A sum of squares for two coupled anharmonic coordinates

(a) A particle in two dimensions has H = −∇² + V with V = x²y²/4 + y⁴/4 + 2x² − y²/4 (ħ²/2m = 1). E₀ is its lowest energy. Enclose E₀ between a sum of squares and a Gaussian.
(b) As in (a), with V = 2x²y² + y⁴/4 + 2x² − y²/4.
(c) As in (a), with V = 9x²y² + y⁴/4 + 2x² − y²/4.

Bounds are rounded outwards (lower ones down, upper ones up). Gaps and percentages come from the rounded numbers as printed.

(a) For any real vector field W, H = ΣAᵢ†Aᵢ + U with Aᵢ = ∂ᵢ + Wᵢ and U = V + div W − |W|². So E₀ ≥ min U.

W = (x/2, y/2) has div W = 1 and |W|² = x²/4 + y²/4, so
  U = x²y²/4 + y⁴/4 + 7x²/4 − y²/2 + 1
    = (1/4)(y² − 1)² + x²y²/4 + 7x²/4 + 3/4
and E₀ ≥ 3/4 = 0.75.

W = (7x/5, y/2) has div W = 19/10 and |W|² = 49x²/25 + y²/4, so
  U = x²y²/4 + y⁴/4 + x²/25 − y²/2 + 19/10
    = (1/4)(y² − 1)² + x²y²/4 + x²/25 + 33/20
and E₀ ≥ 33/20 = 1.65.

Upper bound. Let ψ² be Gaussian with variances (α, β) and mean 0, so that its kinetic energy is 1/(4α) + 1/(4β). Here ⟨V⟩ = αβ/4 + 3β²/4 + 2α − β/4. With α = 1/3 and β = 2/3, E₀ ≤ (3/4 + 3/8) + (1/18 + 1/3 + 2/3 − 1/6) = 145/72 < 2.014.

So 1.650 ≤ E₀ ≤ 2.014, a gap of 18% of the zero-point energy (2.05). Numerically (uncertified) E₀ ≈ 1.9835. On the same scale the lower bounds 0.750 and 1.650 miss it by 60% and 16%, and the upper by 1.5%.

(b) W = (x/2, y/2) has div W = 1 and |W|² = x²/4 + y²/4, so
  U = 2x²y² + y⁴/4 + 7x²/4 − y²/2 + 1
    = (1/4)(y² − 1)² + 2x²y² + 7x²/4 + 3/4
and E₀ ≥ 3/4 = 0.75.

W = (7x/5, 2y/5) has div W = 9/5 and |W|² = 49x²/25 + 4y²/25, so
  U = 2x²y² + y⁴/4 + x²/25 − 41y²/100 + 9/5
    = (1/4)(y² − 9/10)² + 2x²y² + x²/25 + y²/25 + 639/400
and E₀ ≥ 639/400 > 1.597.

Upper bound. Here ⟨V⟩ = 2αβ + 3β²/4 + 2α − β/4. With α = 1/4 and β = 1/2, E₀ ≤ (1 + 1/2) + (1/4 + 3/16 + 1/2 − 1/8) = 37/16 < 2.313.

So 1.597 ≤ E₀ ≤ 2.313, a gap of 31% of the zero-point energy (2.33). Numerically (uncertified) E₀ ≈ 2.2646. On the same scale the lower bounds 0.750 and 1.597 miss it by 65% and 29%, and the upper by 2.1%.

(c) W = (x/2, y/2) has div W = 1 and |W|² = x²/4 + y²/4, so
  U = 9x²y² + y⁴/4 + 7x²/4 − y²/2 + 1
    = (1/4)(y² − 1)² + 9x²y² + 7x²/4 + 3/4
and E₀ ≥ 3/4 = 0.75.

W = (7x/5, 2y/5) has div W = 9/5 and |W|² = 49x²/25 + 4y²/25, so
  U = 9x²y² + y⁴/4 + x²/25 − 41y²/100 + 9/5
    = (1/4)(y² − 74/75)² + 9x²y² + x²/25 + y²/12 + 8756/5625
and E₀ ≥ 8756/5625 > 1.55.

Upper bound. Here ⟨V⟩ = 9αβ + 3β²/4 + 2α − β/4. With α = 1/4 and β = 1/4, E₀ ≤ (1 + 1) + (9/16 + 3/64 + 1/2 − 1/16) = 195/64 < 3.05.

So 1.55 ≤ E₀ ≤ 3.05, a gap of 51% of the zero-point energy (2.96). Numerically (uncertified) E₀ ≈ 2.894. On the same scale the lower bounds 0.75 and 1.55 miss it by 72% and 45%, and the upper by 5.3%.